A two-dimensional donor in a disc with a magnetic field: hypervirial bounds

In effective atomic units, H = ½(−i∇ + A)² − 2/r acts in the 2D continuum region r < 5, with ψ = 0 at r = 5. The vector potential A_φ = 0.05r describes a uniform field B = 0.1. States go as e^(imφ). Use moments of the density to locate E, the lowest level with m = −2, and its force on the wall at r = R = 5, meaning −∂E/∂R at fixed potential. Levels are counted within that sector.

Bounds, including intermediate ones, are rounded outwards (lower ones down, upper ones up). Gaps come from the printed numbers.

Here ½(m/r + A_φ)² = 2/r² − 0.1 + 0.00125r². With r = 5x and e = 50E, u = √r × (radial function) obeys −u″ + Qu = eu, where Q = (15/4)/x² − 20/x − 5 + (25/16)x². Let ∫u² dx = 1 and w = u′(1)². For g(0) = 0, the commutator with g∂ + ∂g gives ⟨Dg⟩ = g(1)w, where Dg = ½g‴ + 2(e − Q)g′ − Q′g. So
  g = x: w = 2e + 20⟨1/x⟩ + 10 − (25/4)⟨x²⟩
  g = x²: w = 4e⟨x⟩ − (15/2)⟨1/x⟩ + 60 + 20⟨x⟩ − (75/8)⟨x³⟩
  g = x³: w = 6e⟨x²⟩ − 12 + 100⟨x⟩ + 30⟨x²⟩ − (25/2)⟨x⁴⟩
  g = x⁴: w = 8e⟨x³⟩ − (21/2)⟨x⟩ + 140⟨x²⟩ + 40⟨x³⟩ − (125/8)⟨x⁵⟩
  g = x⁵: w = 10e⟨x⁴⟩ + 180⟨x³⟩ + 50⟨x⁴⟩ − (75/4)⟨x⁶⟩
  g = x⁶: w = 12e⟨x⁵⟩ + (45/2)⟨x³⟩ + 220⟨x⁴⟩ + 60⟨x⁵⟩ − (175/8)⟨x⁷⟩
  g = x⁷: w = 14e⟨x⁶⟩ + 60⟨x⁴⟩ + 260⟨x⁵⟩ + 70⟨x⁶⟩ − 25⟨x⁸⟩
  g = x⁸: w = 16e⟨x⁷⟩ + (231/2)⟨x⁵⟩ + 300⟨x⁶⟩ + 80⟨x⁷⟩ − (225/8)⟨x⁹⟩
If Dg > 0 inside and g(1) ≤ 0, the two sides have opposite signs, so no level has that e. Dg is linear in e, so checking two energies excludes all between. The windows below are placed knowing the levels, from local-energy bounds.

The terms −0.1 + 0.00125r² are at least −0.1. Removing the wall at r = 5 lowers every level, to the Coulomb level n = 2 + 1/2 = 5/2, so E ≥ −2²/(2·2.5²) − 0.1 = −0.4200. The search therefore starts at e = −21.

g = x + x² + 32x³ − 186x⁴ + 344x⁵ − 273x⁶ + 81x⁷ has g(1) = 0 and
  x·Dg = e(2x + 4x² + 192x³ − 1488x⁴ + 3440x⁵ − 3276x⁶ + 1134x⁷) + 25/2 − 314x + 5173x² − (100345/4)x³ + (386625/8)x⁴ − 38400x⁵ + (30345/4)x⁶ − 780x⁷ + (47775/8)x⁸ − 2025x⁹.
At e = −21 that is 25/2 − 356x + 5089x² − (116473/4)x³ + (636609/8)x⁴ − 110640x⁵ + (305529/4)x⁶ − 24594x⁷ + (47775/8)x⁸ − 2025x⁹, which stays above 0.91 on 0 < x < 1, coming closest near x = 0.40.
At e = −20 that is 25/2 − 354x + 5093x² − (115705/4)x³ + (624705/8)x⁴ − 107200x⁵ + (292425/4)x⁶ − 23460x⁷ + (47775/8)x⁸ − 2025x⁹, which stays above 0.14 on 0 < x < 1, coming closest near x = 0.41.
This excludes −21 ≤ e ≤ −20.

g = 2x − 17x² + 198x³ − 830x⁴ + 1593x⁵ − 1582x⁶ + 799x⁷ − 163x⁸ has g(1) = 0 and
  x·Dg = e(4x − 68x² + 1188x³ − 6640x⁴ + 15930x⁵ − 18984x⁶ + 11186x⁷ − 2608x⁸) + 335/2 − 3376x + 28175x² − (220545/2)x³ + (1744835/8)x⁴ − 222925x⁵ + (427849/4)x⁶ − (91355/4)x⁷ + (86265/4)x⁸ − 19975x⁹ + (36675/8)x¹⁰.
At e = −20 that is 335/2 − 3456x + 29535x² − (268065/2)x³ + (2807235/8)x⁴ − 541525x⁵ + (1946569/4)x⁶ − (986235/4)x⁷ + (294905/4)x⁸ − 19975x⁹ + (36675/8)x¹⁰, which stays above 1.6 on 0 < x < 1, coming closest near x = 0.31.
At e = −17.5 that is 335/2 − 3446x + 29365x² − (262125/2)x³ + (2674435/8)x⁴ − 501700x⁵ + (1756729/4)x⁶ − (874375/4)x⁷ + (268825/4)x⁸ − 19975x⁹ + (36675/8)x¹⁰, which stays above 0.23 on 0 < x < 1, coming closest near x = 0.42.
This excludes −20 ≤ e ≤ −17.5.

g = x + 2x² − 134x³ + 707x⁴ − 1534x⁵ + 1650x⁶ − 876x⁷ + 184x⁸ has g(1) = 0 and
  x·Dg = e(2x + 8x² − 804x³ + 5656x⁴ − 15340x⁵ + 19800x⁶ − 12264x⁷ + 2944x⁸) + 5 + 1738x − (41567/2)x² + (379815/4)x³ − (842935/4)x⁴ + 235415x⁵ − (948439/8)x⁶ + (45285/2)x⁷ − (85495/4)x⁸ + 21900x⁹ − 5175x¹⁰.
At e = −5 that is 5 + 1728x − (41647/2)x² + (395895/4)x³ − (956055/4)x⁴ + 312115x⁵ − (1740439/8)x⁶ + (167925/2)x⁷ − (144375/4)x⁸ + 21900x⁹ − 5175x¹⁰, which stays above 0.89 on 0 < x < 1, coming closest near x = 0.60.
At e = −2 that is 5 + 1734x − (41599/2)x² + (386247/4)x³ − (888183/4)x⁴ + 266095x⁵ − (1265239/8)x⁶ + (94341/2)x⁷ − (109047/4)x⁸ + 21900x⁹ − 5175x¹⁰, which stays above 0.43 on 0 < x < 1, coming closest near x = 0.67.
This excludes −5 ≤ e ≤ −2.

Local-energy bounds show that the lowest level is the only one between e = −17.5 and −5, with the next Δ ≈ 37.0 higher. For each degree of g, linear programs extend chains of excluded windows inwards from those two values until the steps become small, each aimed part of the way to the known level and checked exactly. On what is left, any g with g(1) = 1 puts w between the extremes of Dg.
degree | new windows | e ≥ | e ≤ | gap/Δ | w ≥ | w ≤ | seconds
4 | 0 | −18 | −5 | 0.35 | 14 | 42 | 0.05
6 | 0 | −18 | −5 | 0.35 | 16 | 42 | 0.07
8 | 10 | −17.0 | −14.7 | 0.062 | 17.4 | 21.4 | 0.2
10 | 11 | −16.20 | −15.36 | 0.023 | 18.6 | 20.2 | 0.3
12 | 14 | −16.032 | −16.003 | 7.8e-4 | 18.993 | 19.043 | 0.5
14 | 14 | −16.0172 | −16.0143 | 7.8e-5 | 19.0184 | 19.0235 | 0.7
The best of these give −0.320344 ≤ E ≤ −0.320286, and the force w/(2R³) = w/250 lies between 0.076073 and 0.076094.

The eigenfunction has e ≈ −16.02, ⟨1/x⟩ ≈ 2.147, ⟨x⟩ ≈ 0.5249 and ⟨x²⟩ ≈ 0.3018 (uncertified), so the first relation reads w ≈ −32.04 + 42.94 + 10.00 − 1.89 ≈ 19.0.